Ground-state bootstrap of a Kerr oscillator and one linear mode with one- and two-photon driving

Bosonic modes a and b have, with no cut-off on the number of quanta,
  H = a†²a² − 2a†a − 0.25(a†² + a²) + 4b†b − 0.5(b† + b) + 2(a†b† + ab) − 0.25(a†b + b†a).
Bound its lowest eigenvalue E₀ on both sides.

Bounds, including derived ones, are rounded outwards (lower ones down, upper ones up). Widths and growth factors come from the printed numbers, and keep two significant digits.

Means are taken in a ground state, averaged over complex conjugation, so they are real. The equations of motion are
  [a, H] = 2a†a² − 0.5a† − 2a + 2b† − 0.25b
  [b, H] = 2a† − 0.25a + 4b − 0.5
Stationarity, ⟨[O, H]⟩ = 0, gives
  O = a: 2⟨a†a²⟩ − 2.5⟨a⟩ + 1.75⟨b⟩ = 0
  O = b: 1.75⟨a⟩ + 4⟨b⟩ − 0.5 = 0
  O = a²: 4⟨a†a³⟩ − 2⟨a²⟩ − ⟨a†a⟩ − 0.5⟨ab⟩ + 4⟨b†a⟩ − 0.5 = 0
  O = a†b: −2⟨a†b†a²⟩ + 2⟨a²⟩ − 0.25⟨a†a⟩ + 0.5⟨ab⟩ + 6⟨b†a⟩ − 2⟨b²⟩ + 0.25⟨b†b⟩ − 0.5⟨a⟩ = 0
  O = ab: 2⟨a†a²b⟩ − 0.25⟨a²⟩ + 2⟨a†a⟩ + 2⟨ab⟩ − 0.5⟨b†a⟩ − 0.25⟨b²⟩ + 2⟨b†b⟩ − 0.5⟨a⟩ + 2 = 0
No operator lowers the ground energy, so ⟨O†[H, O]⟩ ≥ 0:
  O = a: −2⟨a†²a²⟩ + 0.5⟨a²⟩ + 2⟨a†a⟩ − 2⟨ab⟩ + 0.25⟨b†a⟩ ≥ 0
  O = a†: 2⟨a†²a²⟩ − 0.5⟨a²⟩ + 2⟨a†a⟩ + 2⟨ab⟩ − 0.25⟨b†a⟩ − 2 ≥ 0
  O = b: −2⟨ab⟩ + 0.25⟨b†a⟩ − 4⟨b†b⟩ + 0.5⟨b⟩ ≥ 0
  O = b†: 2⟨ab⟩ − 0.25⟨b†a⟩ + 4⟨b†b⟩ − 0.5⟨b⟩ + 4 ≥ 0
  O = a†a: ⟨a²⟩ − 2⟨ab⟩ + 0.25⟨b†a⟩ ≥ 0
  O = a†b: 2⟨a†²b†a²b⟩ − 2⟨a†a²b⟩ + 0.25⟨a†b†a²⟩ − 0.5⟨b†a²b⟩ − 2⟨a†b†ab⟩ + 2⟨b†ab²⟩ − 0.25⟨b†²ab⟩ + 0.5⟨a†ab⟩ − 4⟨ab⟩ + 0.25⟨b†a⟩ − 6⟨b†b⟩ + 0.5⟨b⟩ ≥ 0

For a short certificate, H equals −5.8 + v†Gv, where the positive pivots of G's Gaussian elimination show that it is a sum of squares:
  v = (b, a†a, b†, a, a†, 1), G = [3.9365, 0.109, 0, −0.172, 1.88, −0.73; 0.109, 1, −0.109, −0.218, 0.218, −2.14; 0, −0.109, 0.0635, 0.12, −0.078, 0.23; −0.172, −0.218, 0.12, 0.27, −0.25, 0.474; 1.88, 0.218, −0.078, −0.25, 1.01, −0.692; −0.73, −2.14, 0.23, 0.474, −0.692, 4.7265], pivots ≈ 3.9, 1.0, 0.052, 0.036, 0.0037, 0.080
So E₀ ≥ −5.8.

By themselves, squares O†O with O above weight 2 add nothing, since their leading terms can't cancel. They count in the rows that impose both ⟨O†O⟩ ≥ 0 and ⟨O†[H, O]⟩ ≥ 0. The weights are 1 for a and 2 for b. The table has the least and greatest ⟨H⟩ that the constraints allow, for all O up to a weight, from exactly checked semidefinite duals. The width between them is relative to 1.45, the best upper bound's gain over the best coherent state, whose energy is about −3.295.

constraints | free moments | lower | upper | width | seconds
squares only | 16 | −5.27 | none | — | 0.02
both, weight 2 | 14 | −5.27 | −2.17 | 2.1 | 0.04
both, weight 3 | 33 | −4.807 | −3.11 | 1.2 | 0.1
both, weight 4 | 60 | −4.770 | −4.652 | 0.081 | 0.6
both, weight 5 | 102 | −4.74863 | −4.74821 | 2.9×10⁻⁴ | 6
both, weight 6 | 154 | −4.74837008 | −4.74836940 | 4.7×10⁻⁷ | 30

A trial state with 30 oscillator states a mode gives E₀ ≤ −4.74836945. With constraints left out at weight 5, each bound's distance from the opposite end of the best interval, [−4.74837008, −4.74836945], grows by the factor in brackets:

restriction | lower | upper
O above weight 2 only annihilates | −5.24 (×1900) | −2.18 (×16000)
O above weight 2 has at most one creation operator | −4.778 (×110) | −4.42 (×2100)
no O above weight 2 mixes modes | −4.804 (×210) | −3.76 (×6200)
⟨O†[H, O]⟩ ≥ 0 only to weight 4, stationarity kept | −4.760 (×45) | −4.725 (×150)
⟨O†O⟩ only to weight 4 | −4.74884 (×1.8) | −4.74786 (×3.2)

With ⟨H⟩ at most the trial state's energy, the constraints bound other means, beside uncertified values.

mean of | certified at weight 5 | an optimum with squares only
a†a | [1.9975, 2.0012] | 2.05
b†b | [0.58946, 0.59024] | 0.74
a†²a² | [2.7566, 2.7667] | 2.33
a† + a | [−2.2390, −2.2358] | −0.78
a†² + a² | [1.5774, 1.5789] | 1.43
a†b + b†a | [−0.9419, −0.9407] | −0.60
a†b† + ab | [−2.54890, −2.54820] | −2.97
a†b†ab | [1.64056, 1.64131] | not fixed

The best coherent state, rounded to a = −1.3 and b = 0.7, gives E₀ ≤ −3.293. On the Fock states |1, 0⟩, |2, 0⟩, |2, 1⟩, |3, 1⟩, |3, 2⟩,
  H = [−2, 0, 2√2, 0, 0; 0, −2, −0.5, 2√3, 0; 2√2, −0.5, 2, 0, 2√6; 0, 2√3, 0, 4, −0.5√2; 0, 0, 2√6, −0.5√2, 8],
and the vector (1, −0.67, −0.77, 0.31, 0.33) gives E₀ ≤ −4.18. The ratio ⟨a†²a²⟩/⟨a†a⟩² is in [0.6883, 0.6935], so the number distribution is narrower than Poisson's. The covariance of a†a and b†b is positive, in [0.4593, 0.4639].